The best order of 5 unequal ions in a linear harmonic trap

5 classical particles move on the x axis: 1 of kind A (charge q = 1, trap energy 0.5x² + 0.1x), 1 of kind B (charge q = 1, trap energy 0.5x² − 0.5x), 2 of kind C (charge q = 1, trap energy 0.5x² − 0.2x) and 1 of kind D (charge q = 3, trap energy 1.5x² + 0.3x). A pair at distance r adds qq′/r. Find the order in the ground state, and enclose its energy E₀.

Bounds, including the cost of other orders, are rounded outwards (lower ones down, upper ones up), and the closest rival's energy down and its slack up. Percentages come from the printed bounds.

In a fixed order each pair energy is convex in x′ − x, so it lies above its tangent at trial positions, a constant force qq′/r². The particles then decouple. With G the net force on one from the others and the linear term, minimizing kx²/2 − Gx, where k = q, gives E ≥ E_trial − Σ (kx − G)²/(2k) for that whole order. Take ADCCB at −2, −0.6, 0.6, 1.4, 2.3. For each later particle, a row gives the distance, the pair energy and the force on that particle.
A₁ | 1.4, 2.143, 1.531 | 2.6, 0.385, 0.148 | 3.4, 0.294, 0.087 | 4.3, 0.233, 0.054
D₂ | 1.2, 2.5, 2.083 | 2, 1.5, 0.75 | 2.9, 1.034, 0.357
C₃ | 0.8, 1.25, 1.563 | 1.7, 0.588, 0.346
C₄ | 0.9, 1.111, 1.235
particle | G | kx | slack
A₁ | −1.92 | −2 | 0.0032
D₂ | −1.959 | −1.8 | 0.0042
C₃ | 0.522 | 0.6 | 0.0030
C₄ | 1.365 | 1.4 | 0.00061
B₅ | 2.492 | 2.3 | 0.018
The rows' pair energies sum to 3.055 + 5.034 + 1.838 + 1.111, and the trap adds 4.415. The minimum for ADCCB is therefore in [15.423, 15.453].

trial for ADCCB | lower | upper | gap/E₀
equal spacing 1.1 from −1.9, matched to the equilibrium | 13.5 | 15.9 | 16%
equilibrium rounded to 0.1 | 15.423 | 15.453 | 0.19%
equilibrium rounded to 0.01 | 15.4447 | 15.4467 | 0.013%
equilibrium rounded to 0.001 | 15.4464747 | 15.4464830 | 5.4×10⁻⁵%

The closest rival, ADCBC, taken at −2, −0.6, 0.6, 1.4, 2.3, has the unbalanced forces 0.081, −0.159, −0.077, 0.264, −0.109, so it can't go below its energy less its slack, 15.722 − 0.052 = 15.67. Certifying all 60 orders at their equilibria, in interval arithmetic, took 0.07 s. The table has the lowest 14 and the highest two.
rank | order | spacings | E, at least
1 | ADCCB | 1.37, 1.20, 0.81, 0.94 | 15.4464817
2 | ADCBC | 1.37, 1.21, 0.83, 0.87 | 15.717
3 | DACCB | 1.17, 0.78, 0.79, 0.93 | 15.849
4 | ACDCB | 0.94, 1.16, 1.26, 0.98 | 15.880
5 | ADBCC | 1.37, 1.23, 0.78, 0.88 | 15.958
6 | DCACB | 1.19, 0.74, 0.80, 0.93 | 16.077
7 | DACBC | 1.18, 0.79, 0.80, 0.85 | 16.116
8 | CADCB | 0.86, 1.18, 1.26, 0.98 | 16.149
9 | ACDBC | 0.94, 1.17, 1.28, 0.90 | 16.160
10 | CDACB | 1.29, 1.16, 0.83, 0.95 | 16.200
11 | DCCAB | 1.19, 0.75, 0.75, 0.95 | 16.310
12 | DCABC | 1.19, 0.74, 0.81, 0.86 | 16.346
13 | DABCC | 1.18, 0.80, 0.75, 0.87 | 16.350
14 | CADBC | 0.86, 1.18, 1.29, 0.90 | 16.430
59 | BCACD | 0.80, 0.71, 0.72, 1.08 | 19.38
60 | BCCAD | 0.80, 0.71, 0.69, 1.09 | 19.59
The first equilibrium's energy is at most 15.4464818. So 15.4464817 ≤ E₀ ≤ 15.4464818, and the ground state is ADCCB. Any other order costs at least 0.27 more, about 1.7% of E₀.